Quantum Max Cut on a graph with 10 vertices and 18 edges

On 10 qubits, hᵢⱼ = (1 − SWAPᵢⱼ)/2 projects on a singlet. Bound the top eigenvalue λ of Σ hᵢⱼ over the 18 edges 1–2, 1–5, 1–10, 2–3, 2–7, 3–4, 3–9, 4–5, 4–6, 4–9, 5–6, 5–10, 6–7, 6–8, 7–8, 8–9, 8–10, 9–10.

Bounds are rounded outwards (lower ones down, upper ones up). Percentages come from the printed bounds, and the share of λ that the matching achieves is rounded down.

Any state's score bounds λ from below. A maximum cut, {1,3,6,7,9,10} | {2,4,5,8}, misses 1–10, 3–9, 4–5, 6–7, 9–10, and scores 13/2 as a product state. Singlets on the matching 1–10, 2–7, 3–9, 4–5, 6–8 leave 1/4 on the other edges, and score 5 + 13/4 = 8.25.

From above, a star of d edges has Σh ≤ (d+1)/2, so the positive parts of 2⟨h⟩ − 1 form a fractional matching. Its dual, yᵢ + yⱼ ≥ 1 with y = 1/2 on every vertex, gives λ ≤ (18 + 5)/2 = 11.5.

Squares of Hermitian operators are nonnegative, and expand by h² = h and {hᵢⱼ, hᵢₖ} = (hᵢⱼ + hᵢₖ − hⱼₖ)/2. Images are under the 12 symmetries generated by (1 3)(4 5)(9 10), (1 3 7)(4 6 5)(8 10 9) and (1 3 7)(4 8 5 9 6 10).
  (2 − (h₁,₂ + h₂,₃ + h₂,₇))² = 4 − 2(h₁,₂ + h₂,₃ + h₂,₇) − 0.5(h₁,₃ + h₁,₇ + h₃,₇), weight 3
  (3 − 2(h₁,₅ + h₁,₁₀ + h₅,₁₀))² = 9 − 6(h₁,₅ + h₁,₁₀ + h₅,₁₀), weight 1, 3 images
  (3 − 2(h₄,₅ + h₄,₆ + h₅,₆))² = 9 − 6(h₄,₅ + h₄,₆ + h₅,₆), weight 1, 2 images
The weighted sum is ≥ 0, with constant 3×4 + 3×9 + 2×9 = 57. Dropping non-edges, each coefficient of −h should reach 6:
  1–2, 2–3, 2–7: 3×2 = 6
  1–5, 1–10, 3–4, 3–9, 6–7, 7–8: 6
  4–5, 4–6, 5–6, 8–9, 8–10, 9–10: 6
  4–9, 5–10, 6–8: 6
So λ ≤ 57/6 = 9.5.

Diagonalization certifies 9.09852 ≤ λ ≤ 9.09853. Measured from the lower end, the stars are 26% off and these squares 4.4%. At level k of a hierarchy, a semidefinite program finds the best sum of squares of degree-k polynomials in Paulis or swaps:
  Pauli level 1 (8 moments): λ ≤ 11.7001, 29% off
  swap level 1 (76 moments): λ ≤ 9.4081, 3.4% off
  Pauli level 2 (76 moments): λ ≤ 9.2306, 1.5% off
  swap level 1 plus products of two edges (309 moments, 0.3 s): λ ≤ 9.09853, <0.001% off

Uncertified ⟨h⟩ at swap level 1 (in brackets, the top eigenstate), for one edge of each symmetry class: 0.64 (0.61) on 1–2, 0.50 (0.55) on 1–5, 0.50 (0.49) on 4–5, 0.50 (0.33) on 4–9. The relaxation puts 12.037 on the 36 pairs within {1…6,8,9,10}, where a total spin ≥ 1/2 allows (9 − 1)(9 + 3)/8 = 12. That constraint with its symmetry images gives 9.4055, closing 1% of the gap.

Total spin 5 scores 0. For each lower total spin S, the top eigenvalue, and its bound from swap level 1 with ⟨hS²⟩ = S(S+1)⟨h⟩ imposed:
  S = 4, irrep [9,1], dimension 10 − 1 = 9: 3; bound 3.214
  S = 3, irrep [8,2], dimension 45 − 10 = 35: 5.5; bound 5.889
  S = 2, irrep [7,3], dimension 120 − 45 = 75: 7.547; bound 7.863
  S = 1, irrep [6,4], dimension 210 − 120 = 90: 8.849; bound 9.119
  S = 0, irrep [5,5], dimension 252 − 210 = 42: x/2 ≈ 9.099, where x³ − 41x² + 542x − 2312 = 0; bound 9.383
Only S = 0 and 1 have bounds reaching λ.

By the printed squares alone, the matching achieves 8.25/9.5 ≥ 86.8% of λ.